Glauber dynamics of the Ising ferromagnet in a field on the diamond lattice

Every site of the diamond lattice (each site has 4 neighbours) has a spin + or −. A configuration's weight has a factor 3/2 per bond with equal spins and 5 per +. At rate 1 each site is redrawn given the rest. Bound the generator's least nonzero decay rate Δ, for all large periodic systems whose sides are multiples of 6 cells.

All bounds and ranges are rounded outwards (lower limits down, upper ones up). The percentage width comes from the printed bounds.

Dobrushin's bound. A one-site difference between two coupled copies heals at rate 1. It spreads to a neighbour no faster than its influence, the total variation by which it changes that neighbour's law. So Δ ≥ 1 − Σ influence. Throughout, outside neighbours are treated as independent, even if shared or adjacent, which only adds cases. A site's law, as one neighbour (the partner) changes, with one row for each value of its odds:
other neighbours | odds +:− without the partner | P(+) if the partner is +, − | influence
+++ | 135:8 | 405/421, 45/49 | 900/20629
++− | 15:2 | 45/49, 5/6 | 25/294
+−− | 10:3 | 5/6, 20/29 | 25/174
−−− | 40:27 | 20/29, 80/161 | 900/4669
With the largest influences rounded up, 1 − (4·0.1928) gives Δ ≥ 0.2288.

Pairs. Minus the generator is a sum H of projectors hₓ = 1 − (conditional average over site x), which commute unless adjacent, so H² ≥ H + Σ{h,h′} over bonds. Also {h,h′} ≥ −c(h + h′), with c the two sites' maximal correlation given the rest. The largest distinct values:
their odds without each other | joint weights | c²
40:27, 40:27 | [[1600,720], [720,729]] | 648000²/(2320·1449·2320·1449) = 0.03716
So the largest c equals the largest influence, and this gains nothing on Dobrushin.

The coefficient of h may depend on the other sites, which h leaves alone. An exact check shows {h,h′} + ah + a′h′ ≥ 0 with these a, listed by the site's odds without its partner, for partner +, −:
135:8 → 0.09, −0.04; 15:2 → 0.14, −0.04; 40:27 → 0.44, 0.09; 10:3 → 0.23, −0.02
Over its bonds, a site's a add up to 4·0.09 = 0.36 amid ++++; −0.04 + 3·0.14 = 0.38 amid +++−; −2·0.04 + 2·0.23 = 0.38 amid ++−−; 0.44 − 3·0.02 = 0.38 amid +−−−; 4·0.09 = 0.36 amid −−−−. The largest possible sum is 0.38, so Δ ≥ 0.62.

Clusters. A semidefinite program shares the products in H² among the bonds and the connected sets of k sites, so that each set's Σb{h,h′} + Σah is ≥ 0 for every boundary. Then Δ ≥ 1 − Σa, summed over the sets that contain a site.
k | shapes | boundary cases | Δ ≥ (each a constant) | Δ ≥ (each a depends on the neighbours) | unknowns in the latter | seconds
2 | 1 | 10 | 0.2289 | 0.641 | 8 | 0.03
3 | 1 | 40 | 0.293 | 0.713 | 27 | 0.07
4 | 2 | 128 | 0.377 | 0.765 | 50 | 0.8
5 | 3 | 519 | 0.466 | 0.793 | 105 | 25
Without the positive products of non-neighbours, k = 5 gives 0.695.

Upper bound. Δ ≤ ⟨H²⟩/⟨H⟩ for any test function. Take Σεₓuₓ, with u = 1, −1 on +, − and ε of one sign. With dₓ = hₓuₓ, the ratio is 1 + 2Σ_bonds Re(ε*ε′)⟨dd′⟩/Σ_sites |ε|²⟨d²⟩. Each average lies between its extremes over all boundary conditions of a surrounding patch:
patch | ⟨d²⟩ | ⟨dd′⟩ | Δ ≤
8 sites (0.01 s) | 0.172 to 0.356 | −0.0325 to −0.0084 | 0.906
10 sites (0.01 s) | 0.173 to 0.316 | −0.0289 to −0.0084 | 0.894
14 sites (0.03 s) | 0.174 to 0.257 | −0.0219 to −0.0085 | 0.868
20 sites (0.5 s) | 0.175 to 0.206 | −0.0147 to −0.0086 | 0.834
Per cell, the last is 1 + (−8·0.0086)/(2·0.206). So 0.793 ≤ Δ ≤ 0.834, a width of 4.9% of the upper bound.